A Landau-level droplet of six spin-polarized fermions at L = 34 with second-level Coulomb repulsion: bounds from smaller clusters

Six spin-polarized fermions in the plane are restricted to one Landau level, with orbitals of angular momentum 0, 1, 2, … and total angular momentum L = 34, which leaves 235 states. A pair of relative angular momentum m (odd) has the energy V_m = [(2m − 1)!!/(2m)!!] (8m − 3)(8m − 11)/[16(2m − 1)(2m − 3)], which is 1/r in the n = 1 level, scaled. Bound the least interaction energy E.

Bounds are rounded outwards (lower ones down, upper ones up), the certificate's constant down, and the first term of each S(x) up. Gaps come from the printed numbers.

The energy is Σ V_m n_m, where n_m ≥ 0 is the mean number of pairs with that m, so conditions on the n_m bound it from below. The m of the 15 pairs sum to 6/2 times the part of L that isn't in the centre of mass, so Σ m n_m ≤ 6·34/2 = 102, a mean m ≤ 34/5. The optimum, on the convex hull of V_m, is n₅ = 1.5 and n₇ = 13.5, with V₅ = 1073/4096 and V₇ ≈ 0.2184, so E ≥ 1.5·(1073/4096) + 13.5·0.2184 → 3.34.

The guiding-centre structure factor at wave number √x is a mean square. Averaged over directions, that says S(x) = 3 exp(x/2) + Σ n_m L_m(x) ≥ 0, with Laguerre's L_m. With the first term rounded up, that optimum has S(0.5) ≈ 3.86 + 1.5·(−0.446) + 13.5·(−0.518) ≈ −3.8. Imposing it at 19 points up to x = 5 gives 3.84, at n₁ ≈ 1.94, n₅ ≈ 7.87, n₁₁ ≈ 3.37 and n₁₃ ≈ 1.82 (rounded afterwards). The rounded certificate is V_m ≥ 0.4181 − 0.0183 m + 0.142 L_m(0.5) + 0.000513 L_m(5) for m = 1, 3, …, 33, so E ≥ 15·0.4181 − 0.0183·102 − 0.142·3.86 − 0.000513·36.55 ≥ 3.83. The unrounded certificate, which isn't printed, proves the stronger 3.84.

Clusters give another bound. Let e_k(M) be the least energy of k particles with angular momentum M. Any k of the six have the same energy per pair as the whole, and a mean internal M ≤ 34(k − 1)/5, so the lower convex hull of e_k over all M ≤ 34 bounds that energy. Only M near the mean are listed, but the hull also takes in the others, bounded by diagonalization or by the hull for k − 1.
k = 3, mean M ≤ 68/5: for M = 9 to 18, e₃ ≥ 0.8801, 0.8801, 0.8495, 0.7437, 0.7437, 0.7316, 0.6518, 0.6518, 0.6419, 0.5885. The hull rests on M = 12 and 15, so E ≥ (15/3)·[(7/15)·0.7437 + (8/15)·0.6518] ≥ 3.47.
k = 4, mean M ≤ 102/5: for M = 16 to 25, e₄ ≥ 1.7238, 1.6782, 1.5858, 1.5858, 1.5417, 1.5102, 1.4134, 1.4134, 1.388, 1.3693. The hull rests on M = 18 and 22, so E ≥ (15/6)·[(2/5)·1.5858 + (3/5)·1.4134] ≥ 3.70.
k = 5, mean M ≤ 136/5: for M = 23 to 32, e₅ ≥ 2.8179, 2.7761, 2.697, 2.6742, 2.6184, 2.5606, 2.5345, 2.4551, 2.4479, 2.3977. The hull rests on M = 25 and 30, so E ≥ (15/10)·[(14/25)·2.697 + (11/25)·2.4551] ≥ 3.88.

From above, the best single configuration, in the orbitals 3, 4, 5, 6, 7, 9, has n₁, n₃, …, n₁₅ ≈ 2.89, 2.19, 2.02, 2.35, 2.32, 1.81, 1.02, 0.39 and, from all its unrounded n_m, E ≤ 4.16. Diagonalization gives 1.84, 3.19, 2.76, 1.94, 1.66, 1.35, 1.02, 0.69 and E ≤ 4.04.
bound | largest matrix | E ≥ | gap/4.04 | time
pairs | 1 | 3.34 | 17% | –
pairs and S(x) | 1 | 3.84 | 5.0% | 8 ms
k = 3 | 27 | 3.47 | 14% | 20 ms
k = 4 | 150 | 3.70 | 8.4% | 40 ms
k = 5 | 333 | 3.88 | 4.0% | 0.1 s

For L = 31 to 36, the best of these methods, rerun at each L, put E in [4.06, 4.16], [4.00, 4.13], [3.94, 4.05], [3.88, 4.04], [3.82, 3.94], [3.76, 3.89].